A ladder of bounds on the lowest ¹A₁, ³B₂ and ¹B₂ levels of He₂H³⁺ (isosceles triangle with apex angle 90°, R = 0.8 bohr)

Two electrons move in the continuum around fixed nuclei: He(1) and He(2) are each a distance R from H, at an angle of 90°, where R = 0.8. In atomic units Ĥ = h₁ + h₂ + 1/r₁₂, with h = −∇²/2 − 2/r_He(1) − 1/r_H − 2/r_He(2). Energies omit the nuclear repulsion, 2·2/0.8 + 4/1.131 ≈ 8.54. The point group is C2v, with He(1) at (0, 0.57, −0.11), H at (0, 0, 0.45) and He(2) at (0, −0.57, −0.11). In each of the sectors ¹A₁ (totally symmetric), ³B₂ (transforming like y) and ¹B₂, the levels are E₀ ≤ E₁ ≤ …, with each multiplet counted once. Enclose E₀.

Bounds are rounded outwards (lower ones and ρ down, upper ones up). Percentage gaps come from the printed numbers.

The simplest bound unites the centres. With the hydrogen-like g_A = −∇²/2 − 5/r_A, h = (2/5)g_He(1) + (1/5)g_H + (2/5)g_He(2), so dropping the repulsion and filling each g's shells gives at least −25 for singlets (1s²) and −15.625 for triplets (1s 2s). The states of h below −0.59 are counted by the eigenvalues above 1 of its Birman–Schwinger kernel. Expanding that in 1950 Sturmians, with a bound on the rest, shows that eigenvalue number 31 is at most 0.954, so there are only 30: 13×a₁ + 7×b₂ + 7×b₁ + 3×a₂. Gaussian orbitals |i⟩ approximate those, and 5×a₁ + 2×b₂ + a₂ + 2×b₁ more allow for correlation. Bounds on their residuals prove h ≥ Σ eᵢ|i⟩⟨i| − 0.59(1 − P), where P projects on all 40. These are the main ones used below, with their radius about the centre of charge, their mean inverse distance from each kind of centre (which shows where they sit) and their e:

orbital | √⟨r²⟩ | ⟨1/r_He(1)⟩ | ⟨1/r_H⟩ | e
1a₁ | 0.753 | 1.62 | 1.56 | −5.587
1b₂ | 1.01 | 1.58 | 1.06 | −3.755
2a₁ | 1.28 | 0.92 | 1.22 | −2.698
3a₁ | 2.0 | 0.66 | 0.68 | −2.009
2b₂ | 2.5 | 0.60 | 0.53 | −1.499
3b₂ | 2.3 | 0.57 | 0.55 | −1.420

¹A₁ has 18·19/2 (a₁⊗a₁) + 9·10/2 (b₂⊗b₂) + 9·10/2 (b₁⊗b₁) + 4·5/2 (a₂⊗a₂) = 271 configurations. ³B₂ has 18·9 (a₁⊗b₂) + 9·4 (b₁⊗a₂) = 198 configurations. ¹B₂ has 18·9 (a₁⊗b₂) + 9·4 (b₁⊗a₂) = 198 configurations. Without repulsion a configuration has its bare energy, the sum of its e. A state with an electron outside P is only known to lie above −5.587 − 0.59 = −6.177, a ceiling on every bound from these orbitals. Bazley's projection restores part of the repulsion: by Cauchy–Schwarz, 1/r₁₂ is at least the operator that is (Q r₁₂ Q)⁻¹ on a set Q of configurations and 0 elsewhere, so that replacement lowers every level.

Alone in Q, a configuration is lifted by 1/⟨r₁₂⟩, which is less than its true ⟨1/r₁₂⟩, while the others stay at their bare energies. The lowest few are:

sector | configuration | bare | ⟨r₁₂⟩ | bare + 1/⟨r₁₂⟩ | ⟨1/r₁₂⟩
¹A₁ | (1a₁)² | −5.587 − 5.587 = −11.174 | 0.9717 | −10.14 | 1.34
¹A₁ | 1a₁ 2a₁ | −5.587 − 2.698 = −8.285 | 1.258 | −7.49 | 1.05
¹A₁ | 1a₁ 3a₁ | −5.587 − 2.009 = −7.596 | 1.968 | −7.09 | 0.698
¹A₁ | (1b₂)² | −3.755 − 3.755 = −7.510 | 1.281 | −6.73 | 1.11
³B₂ | 1a₁ 1b₂ | −5.587 − 3.755 = −9.342 | 1.374 | −8.61 | 0.833
³B₂ | 1a₁ 2b₂ | −5.587 − 1.499 = −7.086 | 2.410 | −6.67 | 0.498
³B₂ | 1a₁ 3b₂ | −5.587 − 1.420 = −7.007 | 2.245 | −6.56 | 0.532
³B₂ | 1b₂ 2a₁ | −3.755 − 2.698 = −6.453 | 1.542 | −5.80 | 0.759
¹B₂ | 1a₁ 1b₂ | −5.587 − 3.755 = −9.342 | 0.9271 | −8.26 | 1.46
¹B₂ | 1a₁ 2b₂ | −5.587 − 1.499 = −7.086 | 2.397 | −6.67 | 0.557
¹B₂ | 1a₁ 3b₂ | −5.587 − 1.420 = −7.007 | 2.233 | −6.56 | 0.568
¹B₂ | 1b₂ 2a₁ | −3.755 − 2.698 = −6.453 | 1.497 | −5.78 | 0.866

With Q made of all configurations of the lowest orbitals (21 s in all), each sector's first two levels are bounded as follows:

orbitals | size of Q in ¹A₁ | E₀ ≥ | E₁ ≥ | size of Q in ³B₂ | E₀ ≥ | E₁ ≥ | size of Q in ¹B₂ | E₀ ≥ | E₁ ≥
1 | 1 | −10.145 | −8.285 | 0 | −9.342 | −7.086 | 0 | −9.342 | −7.086
2 | 2 | −10.113 | −8.285 | 1 | −8.615 | −7.086 | 1 | −8.264 | −7.086
3 | 4 | −10.104 | −7.596 | 2 | −8.615 | −7.086 | 2 | −8.262 | −7.086
4 | 5 | −10.099 | −7.596 | 2 | −8.615 | −7.086 | 2 | −8.262 | −7.086
6 | 12 | −10.075 | −7.485 | 4 | −8.597 | −7.086 | 4 | −8.250 | −7.086
9 | 18 | −10.070 | −7.478 | 13 | −8.589 | −6.666 | 13 | −8.219 | −6.646
13 | 34 | −10.066 | −7.453 | 21 | −8.588 | −6.666 | 21 | −8.219 | −6.646
30 | 153 | −10.054 | −7.442 | 112 | −8.580 | −6.655 | 112 | −8.205 | −6.634
35 | 202 | −10.042 | −7.406 | 152 | −8.571 | −6.650 | 152 | −8.171 | −6.627
40 | 271 | −9.981 | −7.383 | 198 | −8.543 | −6.636 | 198 | −8.103 | −6.604

For a normalized ψ of K symmetrized correlated Gaussians, λ = ⟨Ĥ⟩ is an upper bound and r = (Ĥ − λ)ψ is the residual. If λ < ρ ≤ E₁, then (Ĥ − E₀)(Ĥ − ρ) ≥ 0, which gives Temple's E₀ ≥ λ − ‖r‖²/(ρ − λ). Even with half its kinetic energy, h is certified to stay above −7.6. So with T the electrons' kinetic energy and any s > 0, Ĥ + c ≥ (T + s)/2 for c = 15.2 + s/2. Dividing the product by Ĥ + c discounts the residual's short wavelengths, and gives the weighted bound E₀ ≥ λ − μ(ρ + c)/(ρ − λ) for a certified μ ≥ 2⟨r|(T + s)⁻¹|r⟩. Both norms are rounded up far enough to cover the rounding of λ.

¹A₁ has ρ = −7.383, s = 2 and c = 16.2:

K | λ | ‖r‖² | μ | Temple's bound | weighted bound | seconds
4 | −9.874 | 6.79 | 0.111 | −12.60 | −10.267 | 0.1
8 | −9.907 | 3.97 | 0.0364 | −11.48 | −10.035 | 0.3
16 | −9.9207 | 2.42 | 0.00734 | −10.875 | −9.9463 | 0.6
32 | −9.92319 | 1.16 | 0.00108 | −10.380 | −9.92694 | 1.4
64 | −9.923542 | 0.443 | 0.000118 | −10.098 | −9.923952 | 4.7
128 | −9.9235799 | 0.185 | 1.25×10⁻⁵ | −9.9964 | −9.9236233 | 15
256 | −9.92358371 | 0.0880 | 1.48×10⁻⁶ | −9.9583 | −9.92358885 | 52

In the last row ρ − λ = 2.54058371, so the weighted bound subtracts 1.48×10⁻⁶·8.817/2.54058371 ≤ 0.00000514.

³B₂ has ρ = −6.636, s = 5 and c = 17.7:

K | λ | ‖r‖² | μ | Temple's bound | weighted bound | seconds
4 | −8.475 | 7.52 | 0.0901 | −12.57 | −9.018 | 0.1
8 | −8.515 | 4.11 | 0.0277 | −10.71 | −8.679 | 0.3
16 | −8.5265 | 2.52 | 0.00633 | −9.86 | −8.5636 | 0.5
32 | −8.52911 | 1.15 | 0.000893 | −9.137 | −8.53433 | 1.3
64 | −8.529448 | 0.496 | 9.33×10⁻⁵ | −8.792 | −8.529994 | 4.0
128 | −8.5294797 | 0.192 | 1.16×10⁻⁵ | −8.631 | −8.5295475 | 13
256 | −8.52948356 | 0.0903 | 1.57×10⁻⁶ | −8.5772 | −8.52949274 | 53

In the last row ρ − λ = 1.89348356, so the weighted bound subtracts 1.57×10⁻⁶·11.064/1.89348356 ≤ 0.00000918.

¹B₂ has ρ = −6.604, s = 5 and c = 17.7:

K | λ | ‖r‖² | μ | Temple's bound | weighted bound | seconds
4 | −7.942 | 6.99 | 0.122 | −13.17 | −8.954 | 0.1
8 | −7.987 | 4.62 | 0.0488 | −11.33 | −8.379 | 0.2
16 | −8.0118 | 3.25 | 0.0103 | −10.33 | −8.0930 | 0.5
32 | −8.0159 | 1.29 | 0.00171 | −8.930 | −8.0294 | 1.3
64 | −8.01661 | 0.507 | 0.000189 | −8.376 | −8.01810 | 3.8
128 | −8.016681 | 0.225 | 2.27×10⁻⁵ | −8.176 | −8.016860 | 13
256 | −8.0166887 | 0.0982 | 3.89×10⁻⁶ | −8.0863 | −8.0167193 | 46

In the last row ρ − λ = 1.4126887, so the weighted bound subtracts 3.89×10⁻⁶·11.096/1.4126887 ≤ 0.0000306.

Here are the lower bounds together. In brackets is each one's gap to the best upper bound, relative to the ionization energy (the ion's ground energy, from a separate trial function, less this level's upper bound: −5.586 + 9.923 = 4.337 for ¹A₁, −5.586 + 8.529 = 2.943 for ³B₂, −5.586 + 8.016 = 2.430 for ¹B₂).

method | ¹A₁ | ³B₂ | ¹B₂
united centres | −25 (348%) | −15.625 (241%) | −25 (699%)
bare | −11.174 (29%) | −9.342 (28%) | −9.342 (55%)
Bazley, one configuration | −10.145 (5.1%) | −8.615 (2.9%) | −8.264 (10%)
Bazley, 40 orbitals | −9.981 (1.3%) | −8.543 (0.46%) | −8.103 (3.6%)
Temple | −9.9583 (0.80%) | −8.5772 (1.6%) | −8.0863 (2.9%)
weighted | −9.92358885 (0.00012%) | −8.52949274 (0.00031%) | −8.0167193 (0.0013%)
E₀ ∈ | [−9.92358885, −9.92358371] | [−8.52949274, −8.52948356] | [−8.0167193, −8.0166887]

³B₂ − ¹A₁ is in [1.39409097, 1.39410529], and the first row whose bound on ³B₂ proves that order is "bare". ¹B₂ − ¹A₁ is in [1.90686441, 1.90690015], and the first row whose bound on ¹B₂ proves that order is "bare". Adding at least 8.535 for the centres puts ¹A₁ above −1.389, at least 2.611 above separated ground-state He⁺ + He⁺ + H⁺ (−2 − 2 = −4). Adding at least 8.535 for the centres puts ³B₂ above 0.005, at least 4.005 above separated ground-state He⁺ + He⁺ + H⁺. The lowest triplet is ³B₂, as the same methods give ³A₁ ≥ −7.543, ³B₁ ≥ −7.346 and ³A₂ ≥ −6.508. The last trial functions have these means, which are not bounds (Σ runs over the electrons, and equivalent centres are averaged):

state | kinetic energy | r₁₂ | 1/r₁₂ | Σ1/r_He(1) | Σ1/r_H
¹A₁ | 4.489 | 1.09 | 1.162 | 3.143 | 3.001
³B₂ | 5.732 | 1.45 | 0.788 | 3.126 | 2.547
¹B₂ | 5.065 | 1.12 | 1.192 | 2.930 | 2.555